Ising model on the three-layer fcc(111) film, with J₁, J₁′, J₁″, J₂ and J₃″

The infinite three-layer fcc(111) film consists of the integer points (x, y, z) with x − y ≡ z mod 3 and z = 0, 2 (type A) or 1 (type B), with metric R² = x² + xy + y² + 2z². Each site has a spin σ = ±1, and H = Σ J σᵢσⱼ, counting each pair once, with couplings labelled by symmetry class.

class | R² | example | pairs per site
1 | 3 | (0,0,0) to (1,1,0), A–A | 2
1′ | 3 | (0,0,0) to (1,0,1), A–B | 2
1″ | 3 | (1,0,1) to (0,2,1), B–B | 1
2 | 6 | (0,0,0) to (0,2,1), A–B | 2
3″ | 9 | (0,0,0) to (0,1,2), A–A, Δz = ±2 | 1

Bound the ground-state energy per site, E₀, for (J₁, J₁′, J₁″, J₂, J₃″) = (10, 5, 2, 2, 1), (6, −5, 2, −1, 1), (−5, 2, 5, 2, −1) and (−6, 3, −1, −4, 1).

With spatial averages C = ⟨σᵢσⱼ⟩, the energy per site is E = 2J₁C₁ + 2J₁′C₁′ + J₁″C₁″ + 2J₂C₂ + J₃″C₃″. An inequality that holds in every state of a small cluster can be averaged over all the cluster's symmetry images. That makes it a linear constraint on these moments in any configuration, periodic or not. Below, a, b, c, … are the values on a cluster's sites, in order, and brackets give the classes of their pairs. Each step adds a constraint that the last optimum violates, and minimizes E again. The steps were picked from a wider search, with the final certificate known.

For (10, 5, 2, 2, 1), E = 20C₁ + 10C₁′ + 2C₁″ + 4C₂ + C₃″. Term by term, E ≥ −37 at the moments (C₁, C₁′, C₁″, C₂, C₃″) = (−1, −1, −1, −1, −1).
On the equilateral triangle a (2,−1,0), b (0,0,0), c (1,1,0) [all pairs in class 1], ⟨(a+b+c)²⟩ = 3 + 6C₁ ≥ 1, as the sum is odd, so L₁ = 1 + 3C₁ ≥ 0. It was −2 at the last optimum; now linear programming gives E ≥ −71/3 at (−1/3, −1, −1, −1, −1).
On the equilateral triangle a (0,0,0), b (1,1,0), c (1,0,1) [ab in class 1; ac, bc in 1′], (a+b+c)² ≥ 1 gives L₂ = 1 + C₁ + 2C₁′ ≥ 0. It was −4/3; now E ≥ −17 at (−1/3, −1/3, −1, −1, −1).
On (0,0,0), (1,1,0), (0,2,1) [ab in 1; bc in 1′; ac in 2], (a+b+c)² ≥ 1 gives L₃ = 1 + C₁ + C₁′ + C₂ ≥ 0. It was −2/3; now E ≥ −43/3 at (−1/3, −1/3, −1, −1/3, −1).
On (0,0,0), (0,−1,1), (1,0,1) [ab, ac in 1′; bc in 1″], (a+b+c)² ≥ 1 gives L₄ = 1 + 2C₁′ + C₁″ ≥ 0. It was −2/3; now E ≥ −13 at (−1/3, −1/3, −1/3, −1/3, −1).
On (0,0,0), (1,0,1), (0,1,2) [ab, bc in 1′; ac in 3″], (a+b+c)² ≥ 1 gives L₅ = 1 + 2C₁′ + C₃″ ≥ 0. It was −2/3; now E ≥ −37/3 at (−1/3, −1/3, −1/3, −1/3, −1/3).
On a (0,0,0), b (1,1,0), c (−1,2,0), d (1,0,1), e (0,2,1) [ab, ac, bc in 1; ad, bd, be, ce in 1′; de in 1″; ae, cd in 2], ⟨(a+b+c+d+e)²⟩ = 5 + 6C₁ + 8C₁′ + 2C₁″ + 4C₂ ≥ 1, so L₆ = 2 + 3C₁ + 4C₁′ + C₁″ + 2C₂ ≥ 0. It was −4/3; now E ≥ −29/3 at (−1/3, −1/3, −1/3, 1/3, −1/3).
On a (0,0,0), b (1,1,0), c (−1,2,0), d (1,0,1), e (0,2,1), f (0,1,2) [ab, ac, bc in 1; ad, bd, be, ce, df, ef in 1′; de in 1″; ae, cd in 2; af, bf, cf in 3″], ⟨(a+2b+c+d+e+f)²⟩ = 9 + 10C₁ + 16C₁′ + 2C₁″ + 4C₂ + 8C₃″ ≥ 1, so L₇ = 4 + 5C₁ + 8C₁′ + C₁″ + 2C₂ + 4C₃″ ≥ 0. It was −4/3; now E ≥ −28/3 at (−1/3, −1/3, −1/3, 1/3, 0).
The certificate is E + 28/3 = (13/3)L₁ + (1/2)L₂ + (7/4)L₆ + (1/4)L₇, in which no term is negative. From above, a search of periodic cells suggests σ = −1 only where 3x + 3y + z ≡ 0, 1, 2, 4, 7, 9, 10, 11, 15, 17, 18, 20 mod 24 (24-site cell). Per cell 32 of 48, 32 of 48, 8 of 24, 24 of 48 and 12 of 24 pairs are antiparallel, and the moments are (−1/3, −1/3, 1/3, 0, 0), so E₀ = −28/3.
Relative to the ordering energy (a uniformly random configuration’s energy minus this one’s), 28/3, the gap went 296%, 154%, 82%, 54%, 39%, 32%, 3.6%, 0, and dropping one constraint reopens it to 93% (L₁), 3.6% (L₂), 25% (L₆) or 3.6% (L₇). The simpler choice of σ = +1 only where 3x + z ≡ 0, 2, 3, 8 mod 9 (9-site cell) has moments (−1/3, −1/3, 1, −1/3, 1/9), so the certificate's nonzero term is L₇ = 4/9, and it lies (1/4)·(4/9) = 1/9 above the lower bound.

For (6, −5, 2, −1, 1), E = 12C₁ − 10C₁′ + 2C₁″ − 2C₂ + C₃″. With L₁ to L₇, E ≥ −19 at (−1/3, 1, −1, 1, −1).
On the sites of L₂, (a+b−c)² ≥ 1 gives L₈ = 1 + C₁ − 2C₁′ ≥ 0. It was −4/3; now E ≥ −37/3 at (−1/3, 1/3, −1, 1, −1).
On (0,0,0), (0,2,1), (0,1,2) [bc in 1′; ab in 2; ac in 3″], (a−b+c)² ≥ 1 gives L₉ = 1 − C₁′ − C₂ + C₃″ ≥ 0. It was −4/3; now E ≥ −11 at (−1/3, 1/3, −1, 1, 1/3).
On (1,0,1), (2,1,1), (0,2,1) [all pairs in class 1″], (a+b+c)² ≥ 1 gives L₁₀ = 1 + 3C₁″ ≥ 0. It was −2; now E ≥ −29/3 at (−1/3, 1/3, −1/3, 1, 1/3).
On the sites of L₃, (a+b−c)² ≥ 1 gives L₁₁ = 1 + C₁ − C₁′ − C₂ ≥ 0. It was −2/3; now E ≥ −9 at (−1/3, 1/3, −1/3, 1/3, −1/3).
On a (0,0,0), b (1,1,0), c (−1,2,0), d (1,0,1), e (−1,1,1), f (0,2,1), g (0,1,2) [ab, ac, bc in 1; ad, ae, bd, bf, ce, cf, dg, eg, fg in 1′; de, df, ef in 1″; af, be, cd in 2; ag, bg, cg in 3″], ⟨(a+b+c−d−e−f+g)²⟩ = 7 + 6C₁ − 18C₁′ + 6C₁″ − 6C₂ + 6C₃″ ≥ 1, so L₁₂ = 1 + C₁ − 3C₁′ + C₁″ − C₂ + C₃″ ≥ 0. It was −4/3; now E ≥ −23/3 at (−1/3, 1/3, −1/3, 1/3, 1).
On (0,0,0), (1,1,0), (0,1,2) [ab in 1; ac, bc in 3″], (a+b−c)² ≥ 1 gives L₁₃ = 1 + C₁ − 2C₃″ ≥ 0. It was −4/3; now E ≥ −7 at (−1/3, 1/3, −1/3, −1/3, 1/3).
The certificate is E + 7 = (5/2)L₁ + 2L₈ + 2L₁₂ + (1/2)L₁₃. Take σ = −1 only where y ≡ 0, 1 mod 4 (12-site cell). Per cell 16 of 24, 8 of 24, 8 of 12, 16 of 24 and 4 of 12 pairs are antiparallel, which matches the optimum, so E₀ = −7.
Relative to the ordering energy, 7, the gap went 171%, 76%, 57%, 38%, 29%, 9.5%, 0, and dropping one constraint reopens it to 55% (L₁), 38% (L₈), 29% (L₁₂) or 9.5% (L₁₃). For general couplings the multipliers are (4J₁ + 2J₁′ + J₃″)/6 on L₁, 3J₂ − J₁′ on L₈, (J₁″ + 2J₂)/3 on L₁₀, −2J₂ on L₁₂ and (−2J₂ − J₃″)/2 on L₁₃. Varying J₁″ alone, the proof holds for J₁″ ≥ 2.

For (−5, 2, 5, 2, −1), E = −10C₁ + 4C₁′ + 5C₁″ + 4C₂ − C₃″. With L₁ to L₁₃, E ≥ −18 at (1, −1/3, −1/3, −1, 1).
On (0,0,0), (1,0,1), (0,2,1) [ab in 1′; bc in 1″; ac in 2], (a+b+c)² ≥ 1 gives L₁₄ = 1 + C₁′ + C₁″ + C₂ ≥ 0. It was −2/3; now E ≥ −46/3 at (1, −1/3, −1/3, −1/3, 1).
The certificate is E + 46/3 = (1/3)L₁₀ + 4L₁₄ + 10(1 − C₁) + (1 − C₃″). Take σ = −1 only where 3x + z ≡ 1, 4 mod 9 (9-site cell). Per cell 0 of 18, 12 of 18, 6 of 9, 12 of 18 and 0 of 9 pairs are antiparallel, which matches the optimum, so E₀ = −46/3.
Relative to the ordering energy, 46/3, the gap went 17%, 0, and dropping one constraint reopens it to 4.3% (L₁₀) or 17% (L₁₄). For general couplings the multipliers are J₁′ − J₂ on L₄, (J₁″ − J₁′ − J₂)/3 on L₁₀, 2J₂ on L₁₄, −2J₁ on (1 − C₁) and −J₃″ on (1 − C₃″). Varying J₃″ alone, the proof holds for J₃″ ≤ 0.

For (−6, 3, −1, −4, 1), E = −12C₁ + 6C₁′ − C₁″ − 8C₂ + C₃″. With L₁ to L₁₄, E ≥ −26 at (1, −1, 1, 1, 1).
On the sites of L₃, (b+c−a)² ≥ 1 gives L₁₅ = 1 − C₁ + C₁′ − C₂ ≥ 0. It was −2; now E ≥ −14 at (1, 0, 1, 0, −1).
The certificate is E + 14 = L₉ + 7L₁₅ + 5(1 − C₁) + (1 − C₁″). Take σ = +1 everywhere. Per cell 0 of 6, 0 of 6, 0 of 3, 0 of 6 and 0 of 3 pairs are antiparallel, and the moments are (1, 1, 1, 1, 1), so E₀ = −14.
Relative to the ordering energy, 14, the gap went 86%, 0, and dropping one constraint reopens it to 7.1% (L₉) or 86% (L₁₅).

The searches whose results were kept took 0.6 s.